Relaxation rate of a birth–death process with cooperatively repressed production

A count n = 0, 1, 2, … rises by one at rate b(n) = 100/(n² + 1) (cooperatively repressed production) and falls by one at rate d(n) = 0.1n(n + 2) (recombination with an excess partner). Bound the generator's gap Δ, with no cut-off on n.

Bounds are rounded outwards (lower ones down, upper ones up), and the constant B in Hardy's inequality is rounded up. Percentages come from the printed bounds.

For any observable f, the differences f(n+1) − f(n) decay under a tridiagonal matrix whose row n is −d(n), a(n) = b(n) + d(n+1), −b(n+1). Constants drop out, so its lowest level is Δ. A positive trial vector with successive ratios v(n) gives Chen's Barta-type bound Δ ≥ inf κ(n), κ = a(n) − d(n)/v(n−1) − b(n+1)v(n).
With v = 1, κ = (2n⁵ + 7n⁴ + 12n³ + 13n² + 2010n + 1006)/[10(n² + 1)(n² + 2n + 2)], and runs 50.3, 30.5, 10.7, 853/170, 3.14, 2.44, 163/74, 281/130, 2.22, 2.33, …. Its least value is at n = 7, so Δ ≥ 281/130.
With v = 6/5, κ = (n⁶ + 16n⁵ + 49n⁴ + 80n³ − 1116n² + 12064n + 4836)/[60(n² + 1)(n² + 2n + 2)], and runs 40.3, 26.55, 53/6, 4.091, 2.767, 2.486, 2.603, 151/52, …. Its least value is at n = 5, so Δ ≥ 2.48.

From π(n+1)/π(n) = b(n)/d(n+1), the equilibrium π runs 1.7×10⁻⁷, 0.000057, 0.0036, 0.0477, 0.1987, 0.3339, 0.2676, 0.1148, 0.0287, 0.0045, …, with median 5. Hardy's inequality gives Δ ≥ 1/(4B), where B is the largest product of a tail's probability and the resistance Σ1/(πb) between it and the median. From the unrounded π, the largest on each side are 0.2500 × 0.8556 for n ≤ 4 and 0.4160 × 0.7786 for n ≥ 6. So Δ ≥ 1/(4 × 0.324) ≥ 0.771.

To force κ ≥ x, take p(n) = b(n+1)v(n) from the pivots p(n) = a(n) − x − b(n)d(n)/p(n−1). Long values of b, d and a are shown to five digits, but used unrounded:
n | b | d | a | p at x = 2.74, rounded down | at 2.75, up
0 | 100 | 0 | 100.3 | 97.56 | 97.55
1 | 50 | 0.3 | 50.8 | 47.9 | 47.9
2 | 20 | 0.8 | 21.5 | 18.42 | 18.42
3 | 10 | 1.5 | 12.4 | 8.845 | 8.836
4 | 100/17 | 2.4 | 319/34 | 5.046 | 5.035
5 | 50/13 | 3.5 | 562/65 | 3.238 | 3.223
6 | 100/37 | 4.8 | 3331/370 | 2.256 | 2.228
7 | 2 | 6.3 | 10 | 1.674 | 1.595
8 | 20/13 | 8 | 1487/130 | 1.346 | 0.9721
9 | 50/41 | 9.9 | 542/41 | 1.509 | −1.95
10 | 100/101 | 12 | 15.290 | – | –
As p(9) ≥ (3/2)b(10), continue with v = 3/2. Then κ(10 + j) − 2.74 ≥ (5j⁶ + 350j⁵ + 9729j⁴ + 138558j³ + 1060832j² + 4094588j + 6137448)/[150(j² + 22j + 122)(j² + 20j + 101)] ≥ 0, so Δ ≥ 2.74. The pivot −1.95 shows that a finite block has a level at or below 2.75, so Δ ≤ 2.75.

The same two tests, with x optimized:
pivots kept | tail v | Δ ≥ | Δ ≤ | width over the best upper bound | seconds
2 | 8/7 | 2.49 | 50.5 | 1751% | 0.2
3 | 8/7 | 2.49 | 21.0 | 675% | 0.2
5 | 8/7 | 2.49 | 6.50 | 146% | 0.2
7 | 8/7 | 2.729 | 3.30 | 21% | 0.2
9 | 21/20 | 2.74208 | 2.770 | 1.0% | 0.1
10 | 21/20 | 2.74211 | 2.7453 | 0.12% | 0.1
12 | 1 | 2.74220 | 2.74222 | <0.001% | 0.2

So 2.74220 ≤ Δ ≤ 2.74222, a width of under 0.001% of the upper bound. Hardy reaches 28% of that bound, and v = 6/5 reaches 90%. The test function n has ⟨b⟩/Var n ≈ 4.01/1.40, about 1.04 times that bound (uncertified).